A ±J spin glass on the checkerboard lattice, repeating every 18 sites

The infinite checkerboard lattice consists of the integer points (x, y) with x + y odd, with metric R² = x² + y². Only symmetries that also keep the grid of points with x and y both even count. Spins σ = ±1 have H = −Σ J σσ′, with bonds on the pairs at R² = 2 and those at 4 with a grid point at their midpoint. The couplings have periods (6,0) and (0,6). A cell's sites are a (1,0), b (3,0), c (5,0), d (0,1), e (2,1), f (4,1), g (1,2), h (3,2), i (5,2), j (0,3), k (2,3), l (4,3), m (1,4), n (3,4), o (5,4), p (0,5), q (2,5), r (4,5). Two letters name a bond, which may cross into the next cell. Unless listed, J = 1.

Sample 1: J = −1 on ac, be, eg, eh, hi, jp, kq, mn, op, or.
Sample 2: J = −1 on ab, be, cf, cp, di, ek, fi, fl, fr, gi, gj, gk, hl, ij, jm, jp, km, lo, lr, nq.
Sample 3: J = −1 on ab, ad, ap, aq, bc, be, br, cf, cr, eg, eq, fh, fi, fr, hi, kn, kq, ln, lo, mp, nr, op.
Sample 4: J = −1 on ab, ap, bc, be, cd, cf, di, eh, fh, fi, fr, gh, gi, gj, hi, hk, hl, ij, kq, ln, mq, no.

Bound each sample's ground-state energy per cell, E₀, over all configurations of the infinite lattice.

Per cell, E = −S + 2W, where S is the sum of the strengths |J|, and W is that sum over the broken (positive) terms. A loop with a negative product of J is frustrated: it must break a bond. If such loops are weighted so that those through each term add to at most its strength, their total weight is at most W. Those tried here repeat no letter, and loops must close in the infinite lattice.

Sample 1 has S = 54. Its shortest candidates have 3 terms (abe, acd, acp, beq, egk, ehk, fhi, hil, jmp, kmn, kmq, knq, lor, mnq, mop, nor), and the best weights give W ≥ 8. Breaking ac, be, ek, hi, km, mp, nq, or in every cell would pay for these, but gives adge no break. Allowing up to 4, 5 terms (29, 63 candidates) gives 9, 10.
The certificate puts weight 1 on acd, beq, ehk, hil, kmq, lor, jomp, aegdp, cponr, gjmnk. So E₀ ≥ −54 + 2·10 = −34.
Setting σ = +1 on the whole cell breaks ac, be, eg, eh, hi, jp, kq, mn, op, or, so W = 10 and E₀ = −34. The shortest loops proved 80% of W. A ground state can break terms with spare strength only at zero density, and here these are ab, aq, bc, bf, br, cf, di, dj, fh, fi, fl, fr, gh, gi, ij, ln, nq.

Sample 2 has S = 54. Its shortest candidates have 3 terms (abq, acp, bcf, beq, bfr, cdp, dgj, ehk, fhi, ghk, gij, hil, jmo, jop, kmn, kmq, knq, lno, lnr, mnq), and the best weights give W ≥ 10. Breaking bf, bq, cp, gj, hi, hk, jo, km, ln, nq in every cell would pay for these, but gives cdif no break. Allowing up to 4, 5, 6 terms (41, 73, 225 candidates) gives 11, 11, 12.
The certificate puts weight 1 on acp, beq, dgj, ehk, hil, jop, knq, lno, bcrf, cdif, gijmk, abrnmq. So E₀ ≥ −54 + 2·12 = −30.
Setting σ = −1 only on b, c, l, m, p, q, and reversing all spins with each step of (6,0) or (0,6), breaks bf, bq, cp, ek, fi, gj, gk, il, jo, kq, ln, mn, so W = 12 and E₀ = −30. The shortest loops proved 83% of W. Strength is spare on ad, ae, dp, eg, fh, fl, gh, lr, mo, mp, or.

Sample 3 has S = 54. Its shortest candidates have 3 terms (acd, acp, bcr, cfr, egh, egk, fhi, fhl, fil, hil, jmp, jop, kmn, kmq, lor, nor), and the best weights give W ≥ 8. Breaking ac, cr, eg, fh, il, jp, km, or in every cell would pay for these, but gives apmq no break. Allowing up to 4, 5 terms (30, 64 candidates) gives 9, 10.
The certificate puts weight 1 on acd, bcr, egk, fhi, jmp, kmn, nor, ijol, apomq, behlf. So E₀ ≥ −54 + 2·10 = −34.
Setting σ = −1 only on b, f, m, n, o, q breaks ad, ap, cr, eg, fl, hi, jm, jo, km, or, so W = 10 and E₀ = −34. The shortest loops proved 80% of W. Strength is spare on ab, ae, bq, cf, cp, dg, di, dj, dp, eq, fr, gh, gi, gj, hk, kq, ln, lr, nq.

Sample 4 has S = 54. Its shortest candidates have 3 terms (abq, acd, acp, adp, bcr, beq, bfr, cdp, dgj, fhi, fil, gij, knq, lnr, mnq, nor), and the best weights give W ≥ 8. Breaking ac, bq, br, dp, fi, gj, nq, nr in every cell would pay for these, but gives behf no break. Allowing up to 4 terms (32 candidates) gives 10.
The certificate puts weight 1 on abq, bcr, dgj, fil, mnq, nor, behf, hknl; 1/2 on adp, acp, acd, cdp. So E₀ ≥ −54 + 2·10 = −34.
Setting σ = −1 only on b, f, h, l, o, q, r, and reversing all spins with each step of (6,0) or (0,6), breaks ac, bq, br, dp, fh, gj, hl, il, nq, nr, so W = 10 and E₀ = −34. The shortest loops proved 80% of W. Strength is spare on ae, cf, di, eg, ek, eq, fr, gh, gi, gk, hi, ij, jm, jo, jp, km, kq, lo, lr, mo, mp, op.

All this took 0.5 s, with the cell's loops already listed.